The magnetic field that flips a spin in a two-electron centre of charge 10 with g = 4

In atomic units and in the continuum, two electrons with g-factor 4 have H = Σ ((pᵢ + B × rᵢ/2)²/2 − 10/rᵢ + 2B·sᵢ) + 1/r₁₂. Bound B*, the infimum of the field strengths at which the lowest triplet is below the lowest singlet.

Final and intermediate bounds are rounded outwards (lower ones down, upper ones up), with their coefficients rounded in the safe direction. Gaps come from the printed bounds.

1. Triplets from below. Drop the repulsion, so that a triplet fills two different orbitals. With m the angular momentum along B and ρ the distance from that axis, the field adds mB/2 + B²ρ²/8, so levels with m = 0 can only rise. For m ≠ 0, (m² − 1)/ρ² + B²ρ²/4 ≥ B√(m² − 1) ≥ B(|m| − 1) gives (m/ρ + Bρ/2)² ≥ 1/ρ² − B, so those lie at most B/2 below the field-free 2p level. The two lowest orbitals are at least −50 and −25/2 − B/2, and with their spins a triplet has at least −125/2 − 5B/2.

2. A singlet. Two electrons in e^(−9.69r) repel by 5·9.69/8 and have ⟨ρ²⟩ = 2/9.69², so their energy is 9.69² − (20 − 5/8)·9.69 + B²/(2·9.69²) ≤ −93.8 + 0.00533B². Since −93.8 + 0.00533·12.2² ≤ −125/2 − (5/2)·12.2, no triplet is lower up to B = 12.2.

3. Singlets from below. By the diamagnetic inequality, no singlet lies below the field-free ground state. There the repulsion is at least 1/⟨r₁₂⟩ = 32/7 times the projector on the bare 1s² (Bazley), and the next bare level is 75/2 higher. That gives −100 + min(32/7, 75/2) ≥ −95.5.

4. A triplet at B = 18. e^(−10r) has 10²/2 − 10·10 + 18²/(4·10²) ≤ −49.19, and (x − iy)e^(−6r), with ⟨ρ²⟩ = 6/6², has 6²/2 − 10·6/2 − 18/2 + 3·18²/(4·6²) ≤ −14.25. They are orthogonal and exchange only lowers their determinant, so by Newton's theorem they repel by at most the second's ⟨1/r⟩ = 6/2. With both spins down the total is at most −49.19 − 14.25 + 3 − 36 = −96.44 < −95.5, below every singlet.

Result: 12.2 ≤ B* ≤ 18. The gap is 32.2% of the upper bound, 18.

Second case. Two electrons with g-factor 6 have H = Σ ((pᵢ + B × rᵢ/2)²/2 − 10/rᵢ + 3B·sᵢ) + 1/r₁₂.

1. Triplets from below. The two lowest orbitals are at least −50 and −25/2 − B/2, and with their spins a triplet has at least −125/2 − 7B/2.

2. A singlet. Two electrons in e^(−9.69r) repel by 5·9.69/8 and have ⟨ρ²⟩ = 2/9.69², so their energy is 9.69² − (20 − 5/8)·9.69 + B²/(2·9.69²) ≤ −93.8 + 0.00533B². Since −93.8 + 0.00533·8.82² ≤ −125/2 − (7/2)·8.82, no triplet is lower up to B = 8.82.

3. Singlets from below. As in the last case.

4. A triplet at B = 12. e^(−10r) has 10²/2 − 10·10 + 12²/(4·10²) ≤ −49.64, and (x − iy)e^(−6r), with ⟨ρ²⟩ = 6/6², has 6²/2 − 10·6/2 − 12/2 + 3·12²/(4·6²) ≤ −15. They are orthogonal and exchange only lowers their determinant, so by Newton's theorem they repel by at most the second's ⟨1/r⟩ = 6/2. With both spins down the total is at most −49.64 − 15 + 3 − 36 = −97.64 < −95.5, below every singlet.

Result: 8.82 ≤ B* ≤ 12. The gap is 26.5% of the upper bound, 12.

Third case. Two electrons with g-factor 10 have H = Σ ((pᵢ + B × rᵢ/2)²/2 − 10/rᵢ + 5B·sᵢ) + 1/r₁₂.

1. Triplets from below. The two lowest orbitals are at least −50 and −25/2 − B/2, and with their spins a triplet has at least −125/2 − 11B/2.

2. A singlet. Two electrons in e^(−9.69r) repel by 5·9.69/8 and have ⟨ρ²⟩ = 2/9.69², so their energy is 9.69² − (20 − 5/8)·9.69 + B²/(2·9.69²) ≤ −93.8 + 0.00533B². Since −93.8 + 0.00533·5.65² ≤ −125/2 − (11/2)·5.65, no triplet is lower up to B = 5.65.

3. Singlets from below. As in the last case.

4. A triplet at B = 6.8. e^(−10r) has 10²/2 − 10·10 + 6.8²/(4·10²) ≤ −49.88, and (x − iy)e^(−5r), with ⟨ρ²⟩ = 6/5², has 5²/2 − 10·5/2 − 6.8/2 + 3·6.8²/(4·5²) ≤ −14.51. They are orthogonal and exchange only lowers their determinant, so by Newton's theorem they repel by at most the second's ⟨1/r⟩ = 5/2. With both spins down the total is at most −49.88 − 14.51 + 2.5 − 34 = −95.89 < −95.5, below every singlet.

Result: 5.65 ≤ B* ≤ 6.8. The gap is 16.9% of the upper bound, 6.8.